Tangent bounds for a 2D quantum dot with 12 electrons (10 up, 2 down) at coupling 8

In the 2D continuum and in oscillator units, 12 electrons (10 up, 2 down) have H = Σ (pᵢ² + rᵢ²)/2 + Σ 8/rᵢⱼ, with 66 pairs. Bound the lowest energy E.

Final and intermediate bounds are rounded outwards (lower ones down, upper ones up), with their coefficients rounded in the safe direction. Gaps come from the printed bounds.

1. No repulsion. The shells hold 1, 2, 3, 4 up and 1, 1 down, with 21 quanta in all, so E ≥ 21 + 12 = 33.

2. One tangent. 1/r is convex in r², so 1/r ≥ 3/(2d) − r²/(2d³) for any d > 0, which leaves a solvable oscillator. The sum of rᵢⱼ² is the particle number times the sum of squared distances from the centre of mass, so only the relative modes soften, to a frequency Ω. Here Ω² = 1 − 96/d³ and the constant is 792/d. Filling shells, the relative modes give at least 32Ω. At and near the optimized d:
d = 4.7: Ω = √(1 − 96/4.7³) ≥ 0.2744 and E ≥ 1 + 32·0.2744 + 792/4.7 ≥ 178.2
d = 5.9: Ω = √(1 − 96/5.9³) ≥ 0.7297 and E ≥ 1 + 32·0.7297 + 792/5.9 ≥ 158.5

3. A tangent for each kind of pair. Take d = 4.6 for the 20 ↑↓ pairs, 4.7 for the 45 ↑↑ pairs and 5 for the one ↓↓ pair.
The ↑ and ↓ clouds oscillate against each other at √(1 − 96/4.6³) ≥ 0.1171.
Within ↑ there are at least 29 quanta with zero-point motion, at √(1 − 80/4.7³ − 16/4.6³) ≥ 0.2551.
Within ↓ there are at least 2 quanta with zero-point motion, at √(1 − 16/5³ − 80/4.6³) ≥ 0.2238.
E ≥ 1 + 0.1171 + 29·0.2551 + 2·0.2238 + 240/4.6 + 540/4.7 + 12/5 ≥ 178.4.

4. A determinant. Fill the unit oscillator's orbitals, labelled by right and left circular quanta: (0,0) (1,0) (0,1) (2,0) (1,1) (0,2) (3,0) (2,1) (1,2) (0,3) for spin up; (0,0) (1,0) for spin down. The pair distribution follows from the form factors ⟨a|e^(ik·r)|b⟩, quoted without e^(−x/2), where x = k²/2. Each mode contributes the Laguerre polynomial Lₙ(y) on the diagonal, and the squared modulus (m!/n!)y^(n−m)[Lₘ^(n−m)(y)]² between m < n quanta, with y = x/2.
The diagonal form factors sum to 12 − 21x/2 + 5x²/2 − x³/6, whose square is 144 − 252x + 681x²/4 − 113x³/2 + 39x⁴/4 − 5x⁵/6 + x⁶/36.
Exchange removes the sum of all squared moduli, 10 + 10x² − 5x³ + 25x⁴/12 − x⁵/3 + x⁶/36 (spin up) and 2 + x²/4 (spin down).
Halving the rest, Σ⟨e^(ik·rᵢⱼ)⟩ = (66 − 126x + 80x² − 103x³/4 + 23x⁴/6 − x⁵/4)e^(−x). By Fourier transformation, xʲe^(−x) adds to ⟨rˢ⟩ the Gaussian's value times (−s/2)(1 − s/2)…(j − 1 − s/2).
In Σ⟨1/rᵢⱼ⟩ the powers of x count as 1, 1/2, 3/4, 15/8, … times √(π/2), which gives (66 − 63 + 60 − 1545/32 + 805/32 − 945/128)·√(π/2) ≤ 40.723.
No particle can lose a quantum, so the centre of mass is in its ground state, and the relative motion has the oscillator energy 21 + 11 = 32, half of it kinetic.

5. The upper bound. Stretching only the relative coordinates by t gives ⟨H⟩ ≤ 1 + 16/t² + 16t² + 325.79/t. At t = 2.2, E ≤ 229.9.

Result: 178.4 ≤ E ≤ 229.9. Relative to the trial energy's rise above step 1, 196.9, the gaps are 26.3% (one tangent) and 26.2% (tangents by spin). The trial state's pairs have an rms distance of 2.2·√(12·32/66) ≈ 5.31 and a mean 1/r of 0.280, where step 2's tangent at d = 4.7 credits them with 0.183.

The single tangent and the same determinant at other couplings, with gaps relative to the upper bound's rise above 33:
Coupling 1.6: 71.17 ≤ 1 + 32·√(1 − 19.2/3.1³) + 158.4/3.1 ≤ E ≤ 1 + 16(1.4² + 1/1.4²) + 65.1568/1.4 ≤ 87.07, a gap of 29.4%
Coupling 4.8: 130.00 ≤ 1 + 32·√(1 − 57.6/4.04³) + 475.2/4.04 ≤ E ≤ 1 + 16(1.9² + 1/1.9²) + 195.4704/1.9 ≤ 166.08, a gap of 27.1%
Coupling 12: 230.94 ≤ 1 + 32·√(1 − 144/5.3³) + 1188/5.3 ≤ E ≤ 1 + 16(2.5² + 1/2.5²) + 488.676/2.5 ≤ 299.04, a gap of 25.6%
Coupling 20: 322.0 ≤ 1 + 32·√(1 − 240/6.26³) + 1980/6.26 ≤ E ≤ 1 + 16(3² + 1/3²) + 814.46/3 ≤ 418.3, a gap of 25.0%
Coupling 40: 508.2 ≤ 1 + 32·√(1 − 480/7.85³) + 3960/7.85 ≤ E ≤ 1 + 16(3.7² + 1/3.7²) + 1628.92/3.7 ≤ 661.5, a gap of 24.4%